An electron in a nanocrystal of tetrahedral symmetry with 22 facets

In nm, the crystal is cut out by x ≤ 2, x + y ≤ 3 and x + y − z ≤ 3, with their images under permutations of x, y and z and changes of two signs. Bound the lowest eigenvalue λ of the continuum −∇² with hard walls, and the confinement energy 38.1λ/m meV for an effective mass of m = 0.25 electron masses.

Bounds are rounded outwards (lower ones down, upper ones up). Gaps, percentages and energies in meV come from the printed bounds.

facet | copies | corners | area | distance from (0, 0, 0) | copies×area/distance
x = 2 | 6 | (2, −1, −1), (2, 0, −1), (2, 1, 0), (2, 1, 1), (2, 0, 1), (2, −1, 0) | 3 | 2 | 9
x + y = 3 | 12 | (2, 1, 0), (1, 2, 0), (1, 2, 1), (3/2, 3/2, 3/2), (2, 1, 1) | 5√2/4 | 3√2/2 | 10
x + y − z = 3 | 4 | (1, 0, −2), (0, 1, −2), (0, 2, −1), (1, 2, 0), (2, 1, 0), (2, 0, −1) | 3√3 | √3 | 12

The volume is 12 + 15 + 12 = 39, and a ball of that volume has a lower level (Faber–Krahn), so λ ≥ 2.230. A trial state that is constant on scaled copies of the surface gives λ ≤ π²Σ(area/distance)/(3×volume) ≈ π²×31.000/(3×39.000), at most 2.616.

The section at height z or −z has the area S = 14 − 2z − z² for 0 ≤ z ≤ 1, 18 − 6z − z² for 1 ≤ z ≤ 3/2 and 27 − 18z + 3z² for 3/2 ≤ z ≤ 2. By Faber–Krahn in the plane it costs at least V = (2.4048255…)²π/S, so the lowest level of −f″ + Vf is a lower bound. With each slab's least V, integrate −f″ + Vf = 2.11f downwards from f(2) = 0:

down to z | largest S | V ≥ | −f′/f
1.9 | 3.630 | 5.00 | 10.1
1.8 | 4.320 | 4.20 | 5.15
1.7 | 5.070 | 3.58 | 3.50
1.6 | 5.880 | 3.08 | 2.67
1.5 | 6.750 | 2.69 | 2.15
1.4 | 7.640 | 2.37 | 1.79
1.3 | 8.510 | 2.13 | 1.52
1.2 | 9.360 | 1.94 | 1.31
1.1 | 10.19 | 1.78 | 1.13
1 | 11.00 | 1.65 | 0.970
0.9 | 11.39 | 1.59 | 0.837
0.8 | 11.76 | 1.54 | 0.719
0.7 | 12.11 | 1.50 | 0.614
0.6 | 12.44 | 1.46 | 0.517
0.5 | 12.75 | 1.42 | 0.426
0.4 | 13.04 | 1.39 | 0.339
0.3 | 13.31 | 1.36 | 0.255
0.2 | 13.56 | 1.33 | 0.173
0.1 | 13.79 | 1.31 | 0.091
0 | 14.00 | 1.29 | 0.0086

With no node and f still growing at the middle, λ ≥ 2.11. Among states even under x ↔ y and x ↔ −y, Liu's Crouzeix–Raviart bound (11528 faces) puts the first two levels above 2.19 and 4.06. Given the second, Lehmann–Goerisch turns each Ritz upper bound into a lower one, here with polynomials on 72 tetrahedra:

degree | functions | lower | upper | gap/upper | time
2 | 74 | 2.25 | 2.47 | 8.9% | 10 ms
3 | 273 | 2.365 | 2.377 | 0.50% | 30 ms
4 | 676 | 2.3704 | 2.3729 | 0.11% | 90 ms
6 | 2382 | 2.37178 | 2.37216 | 0.016% | 0.4 s

With 2.37178 ≤ λ ≤ 2.37216, the energy is 361.459 to 361.518 meV, of which Faber–Krahn proves 94% and the slices 89%. The lowest level that is odd under x ↔ y lies in [4.712, 4.726], by the same method, so it is 356.5 to 358.8 meV higher.